The 1sσ level of an electron and the charges 5 and −2 at R = 0.8 bohr

An electron in ℝ³ has H = −½Δ − 5/r_A + 2/r_B in atomic units, with A and B fixed 0.8 apart. In ξ = (r_A+r_B)/0.8 and η = (r_B−r_A)/0.8, 1sσ has axial angular momentum m = 0, no node in ξ and no node in η. We enclose the 1sσ eigenvalue E.

Bounds are rounded outwards (lower ones down, upper ones up). Gaps and percentages come from the printed numbers, unless stated otherwise.

At R = 0 the level is the 1s state of charge 3, at −9/2. At large R, 1sσ becomes A's n = 1 parabolic state with n₁ = 0, n₂ = 0, at −25/2. The multipole series −25/2 + 2/R estimates −10.000, without proof.

With E = −(25/8)p², 2r_Ar_B(H−E) splits into
X = −∂(ξ²−1)∂ + p²(ξ²−1) − 2.4ξ on ξ > 1 and Y = −∂(1−η²)∂ + p²(1−η²) − 5.6η on |η| < 1.
Let α be X's lowest eigenvalue, and β Y's lowest. Both grow with p, and they cancel at the p of 1sσ. So any p and λ with α ≥ λ ≥ −β prove E ≥ −(25/8)p², and the reverse inequalities prove the reverse.

For a lower bound take p = 1.8 and λ = 1.5, and put ν = 2.4/2p = 2/3 and x = 3.6(ξ−1). Expand in Laguerre functions, f = e^(−x/2) Σ cₖLₖ(x). X is the diagonal 7.2(k+1/2) − ν(ν−1) − 2.4, plus D†D with D = x d/dx + x/2 + 1/3. D†D is a sum of squares that link neighbouring k. Dropping the squares that reach k ≥ 2 can only lower X − 1.5. It leaves a diagonal tail ≥ 14.3 and this form, exact in the proof and rounded here:
−0.07778c₀² + 7.122c₁² + (−0.3333c₀ + c₁)².
Gaussian elimination, here and below on the exact form, gives the pivots 0.0333 (c₀), 4.79 (c₁). Each negative one counts an eigenvalue under λ, and with no negative pivot, α ≥ 1.5.

On series Σ (2l+1)uₗPₗ(η) of Legendre polynomials, Y + 1.5 has the form Σ [(2l+1)(l²+l−4.1)uₗ² + 5.6(l+1)(uₗ−uₗ₊₁)² + 3.24(l+1)(l+2)(uₗ−uₗ₊₂)²/(2l+3)]. Dropping the squares that reach l ≥ 6 leaves a tail ≥ 37.9 and this symmetric 6×6 band matrix:
l | diagonal | to l+1 | to l+2 | pivot
0 | 3.66 | −5.6 | −2.16 | 3.66
1 | 14.39 | −11.2 | −3.888 | 5.82
2 | 45.21 | −16.8 | −5.554 | 7.79
3 | 105.6 | −22.4 | −7.2 | 12.9
4 | 199.1 | −28 | – | 62.7
5 | 320.1 | – | – | 274
With no negative pivot, β ≥ −1.5 and E ≥ −(25/8)(1.8)² ≥ −10.13.

For an upper bound keep every square, but set the coefficients with k ≥ 2 or l ≥ 6 to zero, which can only raise α and β. At p = 1.79, λ = 1.5 and ν = 120/179, X − 1.5 gives
−0.09903c₀² + 7.061c₁² + (−0.3296c₀ + c₁)² + (−1.330c₁)²,
which is about −0.023 at (c₀, c₁) = (22, 1), so α < 1.5. Y + 1.5 gives Σ [(2l+1)(l²+l−4.1)uₗ² + 5.6(l+1)(uₗ−uₗ₊₁)² + 3.2041(l+1)(l+2)(uₗ−uₗ₊₂)²/(2l+3)], which is about −114 at (u₀, u₁, u₂, u₃, u₄, u₅) = (100, 57, 21, 6, 1, 0). So β < −1.5 and E < −10.01.

Keeping N Laguerre and L Legendre terms, and tuning p, gives these bounds on E. The spreads are the distances between the two bounds on α, and on β, at the true p.
N | L | α spread | β spread | lower | upper | gap/(−E) | time
0 | 0 | – | – | −47.4 | none | – | 5 ms
2 | 2 | 0.002 | 4 | −28.5 | −7.7 | 207% | 8 ms
2 | 4 | 0.002 | 0.2 | −10.63 | −9.99 | 6.4% | 5 ms
2 | 6 | 0.002 | 0.0007 | −10.0475 | −10.0378 | 0.097% | 6 ms
3 | 8 | 0.0001 | 5×10⁻⁷ | −10.03929 | −10.03895 | 0.0034% | 8 ms
4 | 8 | 7×10⁻⁶ | 5×10⁻⁷ | −10.039032 | −10.039007 | 0.00025% | 6 ms
5 | 8 | 7×10⁻⁷ | 5×10⁻⁷ | −10.0390159 | −10.0390120 | 3.9×10⁻⁵% | 7 ms
6 | 10 | 8×10⁻⁸ | 1×10⁻¹⁰ | −10.03901280 | −10.03901255 | 2.5×10⁻⁶% | 8 ms
The first row, with no squares, solves 2p + 1.2/p − 1.44/p² = 8. With long cuts but one whole group of squares omitted, the bound is −17.4 without p²(1−η²) (73% too low), −16.2 without 5.6(1−η) (61% too low) and −10.37 without D†D (3.3% too low). The estimate −10.000 was 0.39% too high.

Uncertified, the eigenfunctions of X and Y for 1sσ have ⟨ξ⟩ = 1.260, ⟨ξ²⟩ = 1.656, ⟨η⟩ = 0.765 and ⟨η²⟩ = 0.638. So ⟨1/r_A⟩ = (5/2)(1.260 + 0.765)/(1.656 − 0.638) = 4.97, ⟨1/r_B⟩ = (5/2)(1.260 − 0.765)/(1.656 − 0.638) = 1.22. Their unrounded values give ⟨−½Δ⟩ = 12.4 and, by the virial theorem, dE/dR = −2.9.

Changing the number of ξ nodes from 0, cuts that reach a gap of 0.01% before rounding give:
level | ξ, η nodes | p | N | L | E
1sσ | 0, 0 | 1.8 | 3 | 7 | [−10.040, −10.038]
2sσ | 1, 0 | 0.77 | 6 | 6 | [−1.8593, −1.8590]
3sσ | 2, 0 | 0.48 | 10 | 5 | [−0.70614, −0.70607]
4sσ | 3, 0 | 0.34 | 13 | 5 | [−0.36461, −0.36457]
5sσ | 4, 0 | 0.27 | 20 | 5 | [−0.22143, −0.22142]
Written as −9/(2(n−δ)²), their midpoints have the quantum defects δ ≈ 0.330, 0.444, 0.476, 0.487 and 0.492.